Magnetization curves of an Ising model on the trellis lattice, with J₁, J₂, J₂′ and J₃

The infinite trellis lattice has sites (0,0), (0,1), repeated with periods (2,0) and (1,2), with metric R² = x² + 3y². Each site has a spin σ = ±1, and H = Σ J σᵢσⱼ, counting each pair once, with couplings labelled by symmetry class.

class | R² | example | pairs per site
1 | 3 | (0,0) to (0,1) | 1/2
2 | 4 | (1,−1) to (0,0) | 1
2′ | 4 | (0,0) to (2,0) | 1
3 | 7 | (0,0) to (2,1) | 1

Bound the least energy per site E₀ at each magnetization M from 0 to 1, for (J₁, J₂, J₂′, J₃) = (−6, 4, 4, 3), (10, 1, 5, 1), (3, 2, 1, 2), (5, −1, 3, 3) and (5, 5, 3, 5).

With spatial averages M = ⟨σ⟩ and C = ⟨σᵢσⱼ⟩, the energy per site is E = (1/2)J₁C₁ + J₂C₂ + J₂′C₂′ + J₃C₃. An inequality that holds in every state of a small cluster can be averaged over all the cluster's symmetry images. That makes it a linear constraint on these moments in any configuration, periodic or not. Below, a, b, c, … are the values on a cluster's sites, in order, and brackets give the classes of their pairs. Coexisting domains of two structures attain the chord between their points (M, E). Kanamori's method proves a chord to be E₀ by writing E minus the chord as a sum of nonnegative terms.

For (−6, 4, 4, 3), E = −3C₁ + 4C₂ + 4C₂′ + 3C₃. A search of periodic cells suggests these structures, with moments (M, C₁, C₂, C₂′, C₃):
I: σ = −1 only where 2x − y ≡ 0, 7 mod 8 (4-site cell); (0, 1, 0, −1, −1); E = −10
II: σ = −1 only where x ≡ 0 mod 3 (6-site cell); (1/3, 1, −1/3, −1/3, −1/3); E = −20/3
III: σ = +1 everywhere; (1, 1, 1, 1, 1); E = 8

On the pair a (0,0), b (2,1) [in class 3], L₁ = ⟨(1−a)(1−b)⟩ = 1 − 2M + C₃ ≥ 0.
On (0,0), (2,0) [in class 2′], L₂ = ⟨(1−a)(1−b)⟩ = 1 − 2M + C₂′ ≥ 0.
On the equilateral triangle a (1,−1), b (0,0), c (2,0) [ab, ac in class 2; bc in 2′], ⟨(a+b+c)²⟩ = 3 + 4C₂ + 2C₂′ ≥ 1, as the sum is odd, so L₃ = 1 + 2C₂ + C₂′ ≥ 0.
Chord I–II is exact, as E − (10M − 10) = 3L₁ + 2L₂ + 2L₃ + 3(1 − C₁) ≥ 0.
On (1,−1), (0,0) [in class 2], L₄ = ⟨(1−a)(1−b)⟩ = 1 − 2M + C₂ ≥ 0.
Chord II–III is exact, as E − (22M − 14) = 3L₁ + 4L₂ + 4L₄ + 3(1 − C₁) ≥ 0.

So in a field, with energy E − hM, M = 0 for 0 < h < 10, M = 1/3 for 10 < h < 22 and M = 1 for h > 22. A linear program at fixed M also bounds E₀, starting from the range that the one-site moment leaves each term alone (Fréchet's inequalities). The table gives its bound at the M of I and II as larger clusters are admitted, and the worst gap there, relative to the 10 by which I beats a random arrangement with the same M, which has E = 0.

M | 0 | 1/3 | gap
each term alone (Fréchet) | −14 | −20/3 | 40%
plus L on ≤ 3 sites | −10 | −20/3 | 0

For (10, 1, 5, 1), E = 5C₁ + C₂ + 5C₂′ + C₃. The candidates are:
IV: σ = −1 only where 2x − y ≡ 0, 3 mod 8 (4-site cell); (0, −1, 0, −1, 1); E = −9
V: σ = −1 only where 2x − y ≡ 0, 1 mod 6 (6-site cell); (1/3, −1/3, −1/3, −1/3, 1/3); E = −10/3
VI: σ = −1 only where 2x − y ≡ 0 mod 8 (4-site cell); (1/2, 0, 0, 0, 0); E = 0
III: M = 1, E = 12

On (0,0), (0,1) [in class 1], L₅ = ⟨(1−a)(1−b)⟩ = 1 − 2M + C₁ ≥ 0.
On the rectangle a (0,0), b (2,0), c (0,1), d (2,1) [ac, bd in 1; ab, cd in 2′; ad, bc in 3], ⟨(a+b+c+d−1)²⟩ = 5 − 8M + 4C₁ + 4C₂′ + 4C₃ ≥ 1, so L₆ = 1 − 2M + C₁ + C₂′ + C₃ ≥ 0.
Chord IV–V is exact, as E − (17M − 9) = (7/2)L₂ + (1/2)L₃ + 4L₅ + L₆ ≥ 0.
Chord V–VI is exact, as E − (20M − 10) = 4L₂ + L₄ + 4L₅ + L₆ ≥ 0.
Chord VI–III is exact, as E − (24M − 12) = L₁ + 5L₂ + L₄ + 5L₅ ≥ 0.
So M = 0 for 0 < h < 17, M = 1/3 for 17 < h < 20, M = 1/2 for 20 < h < 24 and M = 1 for h > 24. At M = 0 the linear program's bound, with Fréchet's inequalities always kept, drops from −9 to −10 without L₃ and −11 without L₆. No other single L matters there.

For (3, 2, 1, 2), E = (3/2)C₁ + 2C₂ + C₂′ + 2C₃. The candidates are:
VII: σ = −1 only where y ≡ 0 mod 2 (2-site cell); (0, −1, −1, 1, −1); E = −9/2
VI: M = 1/2, E = 0
III: M = 1, E = 13/2

Chord VII–VI is exact, as E − (9M − 9/2) = L₁ + 2L₄ + (1/2)L₅ + L₆ ≥ 0.
Chord VI–III is exact, as E − (13M − 13/2) = 2L₁ + L₂ + 2L₄ + (3/2)L₅ ≥ 0.
So M = 0 for 0 < h < 9, M = 1/2 for 9 < h < 13 and M = 1 for h > 13.

For (5, −1, 3, 3), E = (5/2)C₁ − C₂ + 3C₂′ + 3C₃. The candidates are:
VIII: σ = −1 only where x + y ≡ 0 mod 2 (4-site cell); (0, −1, 1, 1, −1); E = −7/2
IX: σ = −1 only at (1,−1), (0,0), with periods (4,0), (2,4) (8-site cell); (1/2, 0, 1/2, 0, 0); E = −1/2
III: M = 1, E = 15/2

On the sites of L₃, (b+c−a)² ≥ 1 gives L₇ = 1 − 2C₂ + C₂′ ≥ 0.
Chord VIII–IX is exact, as E − (6M − 7/2) = (1/2)L₁ + (5/2)L₆ + (1/2)L₇ ≥ 0.
Chord IX–III is exact, as E − (16M − 17/2) = 3L₁ + (5/2)L₂ + (5/2)L₅ + (1/2)L₇ ≥ 0.
So M = 0 for 0 < h < 6, M = 1/2 for 6 < h < 16 and M = 1 for h > 16. At M = 0 the linear program's bound drops from −7/2 to −17/2 without L₆ and −9/2 without L₇. No other single L matters there.

For (5, 5, 3, 5), E = (5/2)C₁ + 5C₂ + 3C₂′ + 5C₃. The candidates are:
VII: M = 0, E = −19/2
X: σ = −1 only where 2x − 11y ≡ 0, 1, 4, 5, 21, 24, 29, 32 mod 48 (24-site cell); (1/3, 0, −1/3, 0, −1/3); E = −10/3
VI: M = 1/2, E = 0
III: M = 1, E = 31/2

On a (0,0), b (0,1), c (2,1), d (−1,2), e (1,2), add these lines, whose means follow the arrows:
  −(a + d) − 2(b + c + e) → −8M
  ab → C₁
  2(be + ce) + bd → 5C₂
  2bc + de → 3C₂′
  2ac → 2C₃
  ae − ad → 0, in a further class 5, with R² = 13
Over 2⁵ states the least sum is −5, so L₈ = 5 − 8M + C₁ + 5C₂ + 3C₂′ + 2C₃ ≥ 0.
Chord VII–X is exact, as E − ((37/2)M − 19/2) = (9/4)L₁ + (15/4)L₄ + (9/4)L₆ + (1/4)L₈ ≥ 0.
On a (0,0), b (2,0), c (0,1), d (2,1), e (−1,2), f (1,2), add:
  −(a + e) − 2(b + c + d + f) → −10M
  bd → C₁
  ce + cf + df → 3C₂
  ab + cd + ef → 3C₂′
  ad + bc → 2C₃
  bf − ae → 0, in class 5
Over 2⁶ states the least sum is −5, so L₉ = 5 − 10M + C₁ + 3C₂ + 3C₂′ + 2C₃ ≥ 0.
Chord X–VI is exact, as E − (20M − 10) = (9/4)L₁ + (17/4)L₄ + (9/4)L₆ + (1/4)L₉ ≥ 0.
Chord VI–III is exact, as E − (31M − 31/2) = 5L₁ + 3L₂ + 5L₄ + (5/2)L₅ ≥ 0.
So M = 0 for 0 < h < 37/2, M = 1/3 for 37/2 < h < 20, M = 1/2 for 20 < h < 31 and M = 1 for h > 31.

The searches whose results were kept took 0.07 s, with candidate clusters and inequalities already listed.